Hydrogen in a lens-shaped cavity and an electric field

Hard paraboloids keep an electron to r + z < 4 and r − z < 8, with H = −½∇² − 1/r − 0.2z, in atomic units. Enclose E, the lowest level with L_z = 0, in the 3D continuum.

Bounds are rounded outwards (lower ones down, upper ones up), as are the least and greatest ratios before they are added. Gaps come from the printed numbers.

The cavity runs from z = −4 to 2, so the free atom gives E ≥ −0.5 − 0.4.

With ξ = r + z, η = r − z and ψ = f(ξ)g(η), r(H − ε)ψ/ψ = α(ξ) + β(η) − 1, where
  αf = −ξf″ − f′ + (−0.05ξ² − ½εξ)f,
  βg = −ηg″ − g′ + (0.05η² − ½εη)g.
For positive f and g that vanish at the wall, min α + min β ≥ 1 proves E ≥ ε, and max α + max β ≤ 1 proves E ≤ ε, since (H − ε)ψ/ψ then has one sign (Barta). Put ξ = 4t in f and η = 8t in g, with derivatives in t from now on. When a quotient's numerator and denominator are expanded in t^j(1 − t)^(n − j), it is a weighted mean of the ratios of their coefficients.

At ε = −0.5:
  αf = −0.25t f″ − 0.25f′ + (t − 0.8t²)f, and a finite α needs f″(1) = −f′(1),
  f = (1 − t)(20 − 21t + 20t² − 13t³ + 5t⁴ − t⁵) = 20 − 41t + 41t² − 33t³ + 18t⁴ − 6t⁵ + t⁶,
  α = (10.25 − 10.75t + 6.5t² + 8.3t³ − 20t⁴ + 15.4t⁵ − 5t⁶ + 0.8t⁷)/(20 − 21t + 20t² − 13t³ + 5t⁴ − t⁵),
  with ratios 10.25/20 ≈ 0.51250, 61/119 ≈ 0.51261, 157.25/314 ≈ 0.50080, 238.3/472 ≈ 0.50487, 221.95/433 ≈ 0.51259, 124.2/241 ≈ 0.51535, 38.75/75 ≈ 0.51667, 5.5/10 ≈ 0.55000.
  βg = −0.125t g″ − 0.125g′ + (2t + 3.2t²)g, and a finite β needs g″(1) = −g′(1),
  g = (1 − t)(39 − 117t + 145t² − 86t³ + 21t⁴) = 39 − 156t + 262t² − 231t³ + 107t⁴ − 21t⁵,
  β = (19.5 − 33.5t + 39.175t² − 150.025t³ + 292t⁴ − 233.2t⁵ + 67.2t⁶)/(39 − 117t + 145t² − 86t³ + 21t⁴),
  with ratios 19.5/39 ≈ 0.50000, 83.5/117 ≈ 0.71368, 164.175/145 ≈ 1.13224, 61.675/104 ≈ 0.59303, 34.475/48 ≈ 0.71823, 6.925/13 ≈ 0.53269, 1.15/2 ≈ 0.57500.
Since 0.5007 + 0.5000 > 1, E ≥ −0.5.

At ε = −0.2:
  αf = −0.25t f″ − 0.25f′ + (0.4t − 0.8t²)f,
  f = (1 − t)(9 − 4t + 2t² − t³) = 9 − 13t + 6t² − 3t³ + t⁴,
  α = (3.25 + 0.85t − 4.8t² + 4t³ − 2t⁴ + 0.8t⁵)/(9 − 4t + 2t² − t³),
  with ratios 3.25/9 ≈ 0.3611, 17.1/41 ≈ 0.4171, 31.1/76 ≈ 0.4092, 27.2/71 ≈ 0.3831, 11.25/33 ≈ 0.3409, 2.1/6 ≈ 0.3500.
  βg = −0.125t g″ − 0.125g′ + (0.8t + 3.2t²)g,
  g = (1 − t)(26 − 72t + 85t² − 49t³ + 12t⁴) = 26 − 98t + 157t² − 134t³ + 61t⁴ − 12t⁵,
  β = (12.25 − 45.45t + 110.1t² − 199.9t³ + 232.8t⁴ − 147.2t⁵ + 38.4t⁶)/(26 − 72t + 85t² − 49t³ + 12t⁴),
  with ratios 12.25/26 ≈ 0.4712, 28.05/84 ≈ 0.3339, 66.6/115 ≈ 0.5791, 31/91 ≈ 0.3407, 22.95/45 ≈ 0.5100, 5.35/13 ≈ 0.4115, 1/2 ≈ 0.5000.
Since 0.418 + 0.580 < 1, E ≤ −0.2.

Polynomials fitted to flatten α and β do better, and are checked exactly. Numerical solutions guide the fits and each ε. The ranges are taken at ε ≈ E, and gaps are relative to the free level's binding 1/2. Degrees 2, 3 and 4 gave no enclosure.
degree | range of α | range of β | lower | upper | relative gap | seconds
6 | 0.0011 | 0.011 | −0.404 | −0.386 | 0.036 | 0.2
8 | 1.2e-5 | 0.0014 | −0.3950 | −0.3932 | 0.0036 | 0.2
11 | 1.0e-8 | 5.0e-6 | −0.3942434 | −0.3942371 | 1.3e-5 | 0.2
15 | 3.2e-13 | 3.2e-9 | −0.3942399733 | −0.3942399692 | 8.2e-9 | 0.2
α and β approach the separation constants 0.4677 and 0.5323 (uncertified).

Varying the coefficient of z:
coefficient of z | lower | upper
0.2 | −0.53374 | −0.53373
0 | −0.42734 | −0.42733
−0.2 | −0.39424 | −0.39423
−0.4 | −0.40056 | −0.40055
E is concave in that coefficient, so at −0.2 the chords give −0.17 ≤ ⟨z⟩ ≤ 0.04.